Periodic minorants for the fluxonium potential 2φ² − 16 cos φ − 1.6 cos 2φ

A Josephson junction shunted by an inductor, at zero flux, has H = 4n² + V in units of its charging energy, with V = 2φ² − 16 cos φ − 1.6 cos 2φ. Here n = −i d/dφ, and φ runs over the whole line. Bound the two lowest levels, E₀ and E₁.

Bounds, including those on π² and E₁ − E₀, are rounded outwards (lower ones down, upper ones up). Gaps come from the printed numbers.

Replacing the cosines by −17.6 leaves an oscillator of frequency √32, so E₀ ≥ −14.78 and E₁ ≥ −9.12. To do better, take a whole number M, put z = cos(φ/M), and keep the first J of the positive terms in φ² = M²[2(1 − z) + (1/3)(1 − z)² + (4/45)(1 − z)³ + …], for |φ| ≤ πM. Neumann cuts at ±πM only lower the levels, so in each parity the lesser of the inner level and the least V outside is a lower bound. With M = 2, V > 60.8 outside, as π² > 9.8, and J = 1 gives V ≥ −12.8z⁴ − 19.2z² − 16z + 30.4 inside. The inner problem's lowest even and odd states ψ have the sign of a factor G, so μₜ = ∫zᵗGψ dφ are moments of a positive measure (Handy and Bessis). Write (H − E)Gh(z) = GR, with primes for d/dz. Then ∫GRψ dφ = 0 is their recursion.
For E₀, with G = 1 and μ₀ = 1:
  R = (z² − 1)h″ + zh′ + (−12.8z⁴ − 19.2z² − 16z + 30.4 − E)h
  −12.8μₜ₊₄ − 19.2μₜ₊₂ − 16μₜ₊₁ + [0.2(5t² + 152) − E]μₜ − t(t − 1)μₜ₋₂ = 0
  μ₄ = (152 − 5E − 80μ₁ − 96μ₂)/64
  μ₅ = (157μ₁ − 5Eμ₁ − 80μ₂ − 96μ₃)/64
  μ₆ = (−476 + 15E + 240μ₁ + 632μ₂ − 10Eμ₂ − 160μ₃)/128
At E = −10.9,
  h = z⁶ − 2.5z⁵ + 2.6z⁴ − 1.4z³ + 0.52z² − 0.178z + 0.0417
  h′ = 6z⁵ − 12.5z⁴ + 10.4z³ − 4.2z² + 1.04z − 0.178
  h″ = 30z⁴ − 50z³ + 31.2z² − 8.4z + 1.04
  R = −12.8z¹⁰ + 32z⁹ − 52.48z⁸ + 49.92z⁷ + 60.724z⁶ − 178.1916z⁵ + 130.86224z⁴ − 25.3224z³ − 5.59664z² + 0.2034z + 0.68221
R is positive for −1 < z < 1, with minimum 0.0011 at z ≈ 0.885. As h > 0 too, the local energy E + R/h exceeds E, and E₀ > −10.9 (Barta).
For E₁, with G = sin(φ/4) and μ₀ = 1:
  R = (z² − 1)h″ + (2z + 1)h′ + (−12.8z⁴ − 19.2z² − 16z + 30.65 − E)h
  −12.8μₜ₊₄ − 19.2μₜ₊₂ − 16μₜ₊₁ + [0.05(20t² + 20t + 613) − E]μₜ + tμₜ₋₁ − t(t − 1)μₜ₋₂ = 0
  μ₄ = (613 − 20E − 320μ₁ − 384μ₂)/256
  μ₅ = (20 + 653μ₁ − 20Eμ₁ − 320μ₂ − 384μ₃)/256
  μ₆ = (−1919 + 60E + 1040μ₁ + 2618μ₂ − 40Eμ₂ − 640μ₃)/512
At E = 1.9,
  h = z⁸ − z⁷ + 0.5z⁵ + 0.2z⁴ − 0.2z³ + 0.11z² − 0.014z + 0.012
  h′ = 8z⁷ − 7z⁶ + 2.5z⁴ + 0.8z³ − 0.6z² + 0.22z − 0.014
  h″ = 56z⁶ − 42z⁵ + 10z³ + 2.4z² − 1.2z + 0.22
  R = −12.8z¹² + 12.8z¹¹ − 19.2z¹⁰ − 3.2z⁹ + 114.19z⁸ − 83.79z⁷ − 76.248z⁶ + 72.1942z⁵ + 13.1844z⁴ − 18.8412z³ + 0.8161z² + 0.7975z + 0.111
R is positive for −1 < z < 1, with minimum 0.0082 at z ≈ 0.797. Also h > 0, so E₁ > 1.9.

The table has the best bounds found for other M and J too, each with an exactly checked h. Diagonalization guides the choice of M, E and the highest moment, and the times leave out the lower orders run first. The gap is from E₀'s lower bound to its best upper bound, which is given below, relative to E₁ − E₀ ≈ 12.9.

M | J | highest moment in either parity | E₀ ≥ | E₁ ≥ | gap | seconds
2 | 1 | 20 | −10.737 | 2.137 | 0.0010 | 0.4
2 | 2 | 20 | −10.72471 | 2.2059 | 5.2×10⁻⁵ | 0.4
3 | 1 | 24 | −10.7296 | 2.178 | 4.3×10⁻⁴ | 0.6
3 | 3 | 32 | −10.7240468 | 2.211873 | 4.4×10⁻⁷ | 1
4 | 4 | 40 | −10.7240441 | 2.21194678 | 2.3×10⁻⁷ | 2
5 | 8 | 48 | −10.72404144 | 2.211947552 | 2.8×10⁻⁸ | 5

For M = 3 and J = 3 the potential is −51.2z⁶ + 76.8z⁴ − 65.6z³ − 18z² − 4.8z + 45.2. Moments up to z⁸, z¹², z¹⁶, z²⁰, z²⁴ and z³² give E₀ ≥ −13.5, −10.98, −10.740, −10.72475, −10.724072 and −10.7240468.

From above, a Gaussian of variance v, and φ times it, have the energies
  1/v + 2v − 16 exp(−0.5v) − 1.6 exp(−2v)
  3/v + 6v − 16(1 − v) exp(−0.5v) − 1.6(1 − 4v) exp(−2v)

oscillator states of each parity | v | E₀ ≤ | E₁ ≤
1 | 0.4 | −10.51 | 2.48
4 | 0.4 | −10.72387 | 2.21260
12 | 0.4 | −10.72404108 | 2.211947607
45 | 0.3 | −10.72404108 | 2.211947607

So the best bounds put the transition energy E₁ − E₀ in [12.935988632, 12.935989047].